Intermediate Hamiltonians for an algebraically screened charge

In the continuum in three dimensions, H = −½∇² + V(r) in atomic units, with V(r) = −1/(r(1 + 0.01r)³). Bound the lowest level E with ℓ = 1, by splitting off a solvable Coulomb Hamiltonian H₀ and projecting the rest on N functions. Errors, in brackets, are relative to the binding energy.

Bounds are rounded outwards (lower ones down, upper ones up), and the Sturmians' κ and Z in the safe direction. Errors come from the printed numbers.

Write H = H₀ + W with W > 0. By Cauchy–Schwarz, W ≥ Σ|i⟩(B⁻¹)ᵢⱼ⟨j| for any N functions, where Bᵢⱼ = ⟨i|1/W|j⟩. Bazley takes H₀'s lowest eigenstates, so the levels are bounded below by those of an N×N matrix, but capped at the first level of H₀ that is left out. Ritz's upper bound uses ⟨i|W|j⟩ in place of B⁻¹. Integrals and eigenvalues are enclosed in interval arithmetic, and errors are measured from the middle of a validated node count's interval. The tables give that matrix's lowest eigenvalue, the cap, and the resulting bounds.

For ℓ = 1, −0.097743048 < E < −0.097743047, and the next level is between −0.0317093 and −0.0317092. The base potential −1/r leaves W = 1/r − 1/(r(1 + 0.01r)³). H₀'s levels begin −1/8, −1/18 and −1/32, and its first two reduced radial functions are r²e^(−r/2) and (1 − r/6)r²e^(−r/3). In the first, ⟨1/W⟩ ≈ 36.7311, whose inverse 0.0272249 replaces ⟨W⟩ ≈ 0.0272717. For N = 2, with normalized functions, B ≈ [[36.73106, −1.232855], [−1.232855, 42.03693]] and B⁻¹ ≈ [[0.02725174, 0.0007992364], [0.0007992364, 0.02381205]].
N | matrix's lowest | cap | lower | Ritz | lower, next level
1 | −0.0977751 | −1/18 | −0.097776 (0.034%) | −0.097728 (0.015%) | −0.0556 (75%)
2 | −0.0977579 | −1/32 | −0.097758 (0.015%) | −0.0977392 (0.0039%) | −0.031734 (0.078%)
3 | −0.0977543 | −0.02 | −0.097755 (0.012%) | −0.0977406 (0.0025%) | −0.031732 (0.072%)
4 | −0.09775292 | −1/72 | −0.0977530 (0.010%) | −0.0977411 (0.0020%) | −0.031727 (0.056%)
6 | −0.09775182 | −1/128 | −0.0977519 (0.0091%) | −0.0977414 (0.0017%) | −0.031724 (0.047%)

Bound Coulomb states are not complete, but the Sturmians Sₙ, which are r² e^(−κr) times Laguerre polynomials orthonormal in the weight 1/r, are. With a base −Z/r, they make H₀ + ½κ² diagonal, with entries κ(n + 2) − Z for n = 0, 1, …. Projecting W on Sₙ/r then proves E ≥ −½κ² if that diagonal plus B⁻¹ is positive, and no omitted entry is negative. Any Z ≥ 1 keeps W positive, and Z is taken about as large as the omitted entries allow. The Ritz column uses its own κ, at which −½κ² is its result. For N = 1, κ = 0.44228 and Z = 1.32 give the entries −0.43544 and 0.00684, and B⁻¹ ≈ 0.435453 lifts the first to 0.000013. For N = 2, κ = 0.4421399 and Z = 1.76 give the entries −0.8757202, −0.4335803 and 0.0085596. Then B ≈ [[1.13815155, 0.0677909218], [0.0677909218, 1.08596455]], and the sum [[0.006176442, −0.05505206], [−0.05505206, 0.4906967]] has determinant 3.0×10⁻⁸.
N | κ | Z | lower | Sturmian Ritz | time
1 | 0.44228 | 1.32 | −0.097806 (0.064%) | −0.0961 (1.7%) | 0.1 s
2 | 0.4421399 | 1.76 | −0.09774385 (0.00082%) | −0.097703 (0.041%) | 0.3 s
From below, two Sturmians beat the best result with six bound states.